Overlapping pair projectors on a triangular prism

Each site has d states, and Pᵢⱼ projects two sites on the pair state (i,j) = Σₖ|kk⟩/√d. Enclose the lowest eigenvalue E₀ of
  (a) H = −3P₁₂ − 3P₁₃ − P₁₄ − 3P₂₃ − P₂₅ − P₃₆ − 3P₄₅ − 3P₄₆ − 3P₅₆, with d = 3
  (b) H = −2P₁₂ − 2P₁₃ − 3P₁₄ − 3P₂₃ − 3P₂₅ − 2P₃₆ − 2P₄₅ − 3P₄₆ − 2P₅₆, with d = 4
  (c) H = −3P₁₂ − 4P₁₃ − 3P₁₄ − 3P₂₃ − 4P₂₅ − 3P₃₆ − 3P₄₅ − 2P₄₆ − 3P₅₆, with d = 5

Bounds, including intermediate ones, are rounded outwards (lower ones down, upper ones up). Percentages come from the rounded numbers as printed.

(a) Giving each term its own lowest eigenvalue, E₀ ≥ −21. Two projectors that share a site obey PP′P = P/d², so their ranges overlap by 1/d. Divide each bond's coupling into weights w for its two ends. Around one site, Σ wP is then at most the top eigenvalue of the Gram matrix with diagonal w and other entries √(ww′)/d. That matrix is diagonal plus rank one, so a number λ, no less than any w, is at least that eigenvalue if Σ w/(dλ − (d − 1)w) ≤ 1. Split −H into the left sides of
  (3/2)P₁₂ + (3/2)P₁₃ + (1/2)P₁₄ ≤ 2.11, as 1.5/3.33 + 1.5/3.33 + 0.5/5.33 ≤ 0.9948
  (3/2)P₁₂ + (3/2)P₂₃ + (1/2)P₂₅ ≤ 2.11, as 1.5/3.33 + 1.5/3.33 + 0.5/5.33 ≤ 0.9948
  (3/2)P₁₃ + (3/2)P₂₃ + (1/2)P₃₆ ≤ 2.11, as 1.5/3.33 + 1.5/3.33 + 0.5/5.33 ≤ 0.9948
  (1/2)P₁₄ + (3/2)P₄₅ + (3/2)P₄₆ ≤ 2.11, as 0.5/5.33 + 1.5/3.33 + 1.5/3.33 ≤ 0.9948
  (1/2)P₂₅ + (3/2)P₄₅ + (3/2)P₅₆ ≤ 2.11, as 0.5/5.33 + 1.5/3.33 + 1.5/3.33 ≤ 0.9948
  (1/2)P₃₆ + (3/2)P₄₆ + (3/2)P₅₆ ≤ 2.11, as 0.5/5.33 + 1.5/3.33 + 1.5/3.33 ≤ 0.9948
So E₀ ≥ −12.66.

For an upper bound, take a + b + c with a = (1,2)(3,6)(4,5), b = (1,3)(2,5)(4,6), c = (1,4)(2,3)(5,6). Two such products, drawn together, form loops, and overlap by d^(loops − pairs). Pᵢⱼ multiplies that by 1 if i and j are an odd number of steps apart on a loop, by 1/d if an even number, and by 1/d² if on different loops. So
  ⟨a|H|a⟩ = −(7 + 14/9) = −77/9
  ⟨a|b⟩ = 1/9, ⟨a|H|b⟩ = −(1/9)(15 + 6/3) = −17/9
  ⟨a|c⟩ = 1/9, ⟨a|H|c⟩ = −(1/9)(15 + 6/3) = −17/9
  ⟨b|H|b⟩ = −(7 + 14/9) = −77/9
  ⟨b|c⟩ = 1/9, ⟨b|H|c⟩ = −(1/9)(15 + 6/3) = −17/9
  ⟨c|H|c⟩ = −(7 + 14/9) = −77/9
and ⟨H⟩ = [−77/9 + 2·(−17/9) + 2·(−17/9) − 77/9 + 2·(−17/9) − 77/9]/[1 + 2·(1/9) + 2·(1/9) + 1 + 2·(1/9) + 1] = −111/11 ≤ −10.0909.

Hence −12.66 ≤ E₀ ≤ −10.0909, a gap of 33% of the trial energy's depth below the spectrum's mean (at −7/3). Numerically (uncertified) E₀ ≈ −11.1425, so the lower bound has 59% of the slack.

(b) Term by term, E₀ ≥ −22. Split −H into the left sides of
  (1/2)P₁₂ + P₁₃ + P₁₄ ≤ 1.33, as 0.5/3.82 + 1/2.32 + 1/2.32 ≤ 0.9930
  (3/2)P₁₂ + 2P₂₃ + 2P₂₅ ≤ 2.8, as 1.5/6.7 + 2/5.2 + 2/5.2 ≤ 0.9932
  P₁₃ + P₂₃ + P₃₆ ≤ 1.5, as 1/3 + 1/3 + 1/3 = 1
  2P₁₄ + (3/2)P₄₅ + 2P₄₆ ≤ 2.8, as 2/5.2 + 1.5/6.7 + 2/5.2 ≤ 0.9932
  P₂₅ + (1/2)P₄₅ + P₅₆ ≤ 1.33, as 1/2.32 + 0.5/3.82 + 1/2.32 ≤ 0.9930
  P₃₆ + P₄₆ + P₅₆ ≤ 1.5, as 1/3 + 1/3 + 1/3 = 1
So E₀ ≥ −11.26.

For an upper bound, take a + b + c with a = (1,3)(2,5)(4,6), b = (1,4)(2,5)(3,6), c = (1,4)(2,3)(5,6). So
  ⟨a|H|a⟩ = −(8 + 14/16) = −71/8
  ⟨a|b⟩ = 1/4, ⟨a|H|b⟩ = −(1/4)(13 + 9/16) = −217/64
  ⟨a|c⟩ = 1/16, ⟨a|H|c⟩ = −(1/16)(18 + 4/4) = −19/16
  ⟨b|H|b⟩ = −(8 + 14/16) = −71/8
  ⟨b|c⟩ = 1/4, ⟨b|H|c⟩ = −(1/4)(13 + 9/16) = −217/64
  ⟨c|H|c⟩ = −(8 + 14/16) = −71/8
and ⟨H⟩ = [−71/8 + 2·(−217/64) + 2·(−19/16) − 71/8 + 2·(−217/64) − 71/8]/[1 + 2·(1/4) + 2·(1/16) + 1 + 2·(1/4) + 1] = −227/22 ≤ −10.3181.

Hence −11.26 ≤ E₀ ≤ −10.3181, a gap of 11% of the trial energy's depth below the spectrum's mean (at −11/8). Numerically E₀ ≈ −10.7249, so the lower bound has 57% of the slack.

(c) Term by term, E₀ ≥ −28. Split −H into the left sides of
  2P₁₂ + 2P₁₃ + 2P₁₄ ≤ 2.8, as 2/6 + 2/6 + 2/6 = 1
  P₁₂ + P₂₃ + (3/2)P₂₅ ≤ 1.73, as 1/4.65 + 1/4.65 + 1.5/2.65 ≤ 0.9962
  2P₁₃ + 2P₂₃ + 2P₃₆ ≤ 2.8, as 2/6 + 2/6 + 2/6 = 1
  P₁₄ + P₄₅ + P₄₆ ≤ 1.4, as 1/3 + 1/3 + 1/3 = 1
  (5/2)P₂₅ + 2P₄₅ + 2P₅₆ ≤ 3.09, as 2.5/5.45 + 2/7.45 + 2/7.45 ≤ 0.9957
  P₃₆ + P₄₆ + P₅₆ ≤ 1.4, as 1/3 + 1/3 + 1/3 = 1
So E₀ ≥ −13.22.

For an upper bound, take 2a + 2b + c with a = (1,3)(2,5)(4,6), b = (1,4)(2,5)(3,6), c = (1,2)(3,6)(4,5). So
  ⟨a|H|a⟩ = −(10 + 18/25) = −268/25
  ⟨a|b⟩ = 1/5, ⟨a|H|b⟩ = −(1/5)(16 + 12/25) = −412/125
  ⟨a|c⟩ = 1/25, ⟨a|H|c⟩ = −(1/25)(22 + 6/5) = −116/125
  ⟨b|H|b⟩ = −(10 + 18/25) = −268/25
  ⟨b|c⟩ = 1/5, ⟨b|H|c⟩ = −(1/5)(16 + 12/25) = −412/125
  ⟨c|H|c⟩ = −(9 + 19/25) = −244/25
and ⟨H⟩ = [4·(−268/25) + 8·(−412/125) + 4·(−116/125) + 4·(−268/25) + 4·(−412/125) − 244/25]/[4 + 8·(1/5) + 4·(1/25) + 4 + 4·(1/5) + 1] ≤ −12.0055.

Hence −13.22 ≤ E₀ ≤ −12.0055, a gap of 11% of the trial energy's depth below the spectrum's mean (at −28/25).